Density-matrix bounds for doublet CaGa as its bond stretches, (5e, 8o)

The bond length is set to r = 2.6, 3.1, 3.7, 4.5, 5.3, 6.2 and 7.8 Å. At each point H is the Coulomb Hamiltonian of 5 electrons in the 8 natural orbitals of a ²B₁ CASSCF/cc-pVDZ solution, with 23 inner orbitals (12 a₁, 1 a₂, 5 b₁, 5 b₂) kept full. This finite model is defined by its integrals in double precision, and its lower bounds say nothing about the continuum.

Orbitals at 3.1 Å (C2v labels; main atomic weights; outer means beyond the valence shells):
1 (a₁): σ on Ga; Ga 4s 87%, Ca 4s 10%
2 (a₁): σ; Ca 4s 62%, Ga 4p 26%
3 (b₁): Ga 4pπ
4 (a₁): mixed σ; Ga 4p 55%, Ca 4p 25%
5 (b₂): π; Ga 4p 69%, Ca 4p 24%
6 (b₂): π*; Ca 4p 63%, Ga 4p 26%, non-valence 11%
7 (b₁): partly outer π
8 (a₁): partly outer σ

E(r) is H's lowest doublet eigenvalue, in millihartree (mEh) from −2599.932 hartree. The correlation energy will mean its depth below Φ, the high-spin determinant of these orbitals with most weight in that state. How do the lower bounds hold up along this path, and what do they prove about its shape?

Energy bounds are rounded outwards (lower ones down, upper ones up). The gaps and percentages that follow come from the printed numbers, and are rounded up where marked ≤.

⟨H⟩ is linear in the one- and two-electron density matrices (the moments), so its minimum under conditions that every state obeys is a lower bound, here certified in interval arithmetic. The minimizing moments are called the optimum. With annihilators a, occupations n = a†a and their total N, ⟨B†B⟩ ≥ 0 for any linear combination B of monomials aa (D), a†a† (Q) or a†a (G). For aaa (T1) or a†aa (T2), the three-electron terms cancel in ⟨B†B + BB†⟩ ≥ 0. With S_z = S = 1/2, the sum rules are ⟨X(N↑ − 3)⟩ = ⟨X(N↓ − 2)⟩ = ⟨XS₊⟩ = 0 for X = 1 or a†a.

Full CI gives the trial state Ψ (²B₁), which is numerically exact, so the gaps below are the lower bounds' own slack.
r | natural occupations | weight of Φ | correlation energy | E ≤
2.6 Å | 1.94 1.70 0.99 0.29 0.04 0.02 0.01 0.01 | 0.79 | 66.3 | −34.829
3.1 Å | 1.94 1.74 0.99 0.22 0.04 0.03 0.02 0.01 | 0.82 | 60.7 | −61.093
3.7 Å | 1.93 1.80 0.99 0.13 0.05 0.04 0.03 0.02 | 0.86 | 54.0 | −60.456
4.5 Å | 1.93 1.82 1.00 0.07 0.06 0.05 0.04 0.03 | 0.88 | 50.6 | −57.931
5.3 Å | 1.93 1.82 1.00 0.06 0.06 0.06 0.04 0.04 | 0.88 | 50.4 | −57.343
6.2 Å | 1.93 1.82 1.00 0.06 0.06 0.06 0.04 0.04 | 0.88 | 50.3 | −57.098
7.8 Å | 1.93 1.82 1.00 0.06 0.06 0.06 0.04 0.04 | 0.88 | 50.3 | −56.962

Lower bounds, with each gap as a share of the correlation energy:
r | DQ | DQG | DQG+T1 | DQG+T1+T2
2.6 Å | −175.3 (212%) | −45.74 (16%) | −43.04 (12%) | −35.306 (0.72%)
3.1 Å | −231.1 (280%) | −72.24 (18%) | −69.95 (15%) | −61.546 (0.75%)
3.7 Å | −271 (390%) | −70.74 (19%) | −68.54 (15%) | −60.818 (0.67%)
4.5 Å | −299 (476%) | −61.65 (7.3%) | −60.48 (5.0%) | −57.995 (0.13%)
5.3 Å | −319 (519%) | −58.735 (2.8%) | −58.090 (1.5%) | −57.356 (0.026%)
6.2 Å | −339 (560%) | −57.828 (1.5%) | −57.312 (0.43%) | −57.101 (0.0060%)
7.8 Å | −370 (622%) | −57.464 (1.0%) | −57.009 (0.093%) | −56.963 (≤ 0.0020%)
mean seconds | 0.6 | 1 | 2.0 | 12

Next is the DQG optimum, uncertified. An eigenvalue is the least value of a condition's mean square over B with coefficients of norm 1 (– if above −10⁻⁵).
r | DQG gap | largest difference from Ψ's occupations | T1 eigenvalue | T2 eigenvalue | gap closed by T1
2.6 Å | 10.911 | 0.040 | −0.015 | −0.029 | 25%
3.1 Å | 11.147 | 0.048 | −0.015 | −0.029 | 21%
3.7 Å | 10.284 | 0.070 | −0.019 | −0.033 | 21%
4.5 Å | 3.719 | 0.034 | −0.013 | −0.029 | 31%
5.3 Å | 1.392 | 0.018 | −0.013 | −0.023 | 46%
6.2 Å | 0.730 | 0.011 | −0.011 | −0.031 | 71%
7.8 Å | 0.502 | 0.0084 | −0.012 | −0.037 | 91%

At 3.1 Å, where the DQG gap is largest in mEh, Ψ has the leading weights |22100000⟩ 0.822, |20120000⟩ 0.080, |21110000⟩ 0.029 (digits are occupations of that point's natural orbitals, in order). The DQG optimum violates T2, for example on orbitals 1 [σ on Ga], 2 [σ], 5 [π] and 6 [π*]. Take B₁ = a†₂↓a₆↑a₁↑ and B₂ = a†₂↓a₅↑a₁↑ (braces are anticommutators).
rounded mean of | Ψ | DQG
{B₁†, B₁} = n₁↑(1−n₂↓)n₆↑ + (1−n₁↑)n₂↓(1−n₆↑) = n₂↓ − n₁↑n₂↓ + n₁↑n₆↑ − n₂↓n₆↑ | 0.020 | 0.014
{B₂†, B₂} = n₁↑(1−n₂↓)n₅↑ + (1−n₁↑)n₂↓(1−n₅↑) | 0.016 | 0.002
{B₁†, B₂} = [n₁↑(1−n₂↓) − (1−n₁↑)n₂↓]a†₆↑a₅↑ = (n₁↑ − n₂↓)a†₆↑a₅↑ | −0.011 | −0.016
In the last column the cross term's size exceeds the Cauchy–Schwarz limit √(0.014×0.002) = 0.005. For B = B₁ + B₂, ⟨B†B + BB†⟩ = 0.014 + 0.002 − 2×0.016 = −0.016, against 0.014 in Ψ. Alone, this 2×2 block gives E ≥ −72.19, closing 0.4% of the gap.

That optimum also violates T1, for example on orbitals 1 [σ on Ga], 4 [mixed σ], 5 [π] and 6 [π*]. Take B₁ = a₆↑a₄↓a₁↓ and B₂ = a₅↑a₄↓a₁↓.
rounded mean of | Ψ | DQG
{B₁†, B₁} = n₁↓n₄↓n₆↑ + (1−n₁↓)(1−n₄↓)(1−n₆↑) = 1 − n₁↓ − n₄↓ − n₆↑ + n₁↓n₄↓ + n₁↓n₆↑ + n₄↓n₆↑ | 0.0201 | 0.0160
{B₂†, B₂} = n₁↓n₄↓n₅↑ + (1−n₁↓)(1−n₄↓)(1−n₅↑) | 0.0154 | 0.0020
{B₁†, B₂} = [n₁↓n₄↓ − (1−n₁↓)(1−n₄↓)]a†₆↑a₅↑ = −(1 − n₁↓ − n₄↓)a†₆↑a₅↑ | −0.0053 | −0.0095
In the last column the cross term's size exceeds the Cauchy–Schwarz limit √(0.0160×0.0020) = 0.0057. For B = B₁ + 2B₂, ⟨B†B + BB†⟩ = 0.0160 + 4×0.0020 − 4×0.0095 = −0.0140, against 0.0605 in Ψ. Alone, this 2×2 block gains next to nothing.

At 7.8 Å, Ψ has the leading weights |22100000⟩ 0.877, |20120000⟩ 0.029, |20102000⟩ 0.029. The DQG optimum violates T2, for example on orbitals 1 [Ga 4sσ], 2 [Ca 4sσ] and 4 [Ca 4pσ]. Take B₁ = a†₄↓a₂↓a₁↓ and B₂ = a†₂↑a₄↑a₁↓.
rounded mean of | Ψ | DQG
{B₁†, B₁} = n₁↓n₂↓(1−n₄↓) + (1−n₁↓)(1−n₂↓)n₄↓ = n₄↓ + n₁↓n₂↓ − n₁↓n₄↓ − n₂↓n₄↓ | 0.878 | 0.922
{B₂†, B₂} = n₁↓(1−n₂↑)n₄↑ + (1−n₁↓)n₂↑(1−n₄↑) | 0.062 | 0.013
{B₁†, B₂} = [n₁↓ + (1−n₁↓)]a†₂↑a†₂↓a₄↓a₄↑ = a†₂↑a†₂↓a₄↓a₄↑ | −0.166 | −0.166
In the last column the cross term's size exceeds the Cauchy–Schwarz limit √(0.922×0.013) = 0.109. For B = B₁ + 4B₂, ⟨B†B + BB†⟩ = 0.922 + 16×0.013 − 8×0.166 = −0.198, against 0.542 in Ψ. Alone, this 2×2 block, the better of two tried, gives E ≥ −57.461, closing 0.6% of the gap.

One point's lower bound and another's upper bound enclose E(7.8 Å) − E(3.1 Å), which the trial energies put at 4.131.
conditions | at least | at most | width over that
DQG | −57.464 − (−61.093) = 3.629 | −56.962 − (−72.24) = 15.278 | 282%
DQG+T1 | −57.009 − (−61.093) = 4.084 | −56.962 − (−69.95) = 12.988 | 216%
DQG+T1+T2 | −56.963 − (−61.093) = 4.13 | −56.962 − (−61.546) = 4.584 | 11%
DQG+T1+T2 proves that 3.1 Å is the lowest of these points in this orbital space, whereas DQG+T1 cannot rule out 3.7 Å.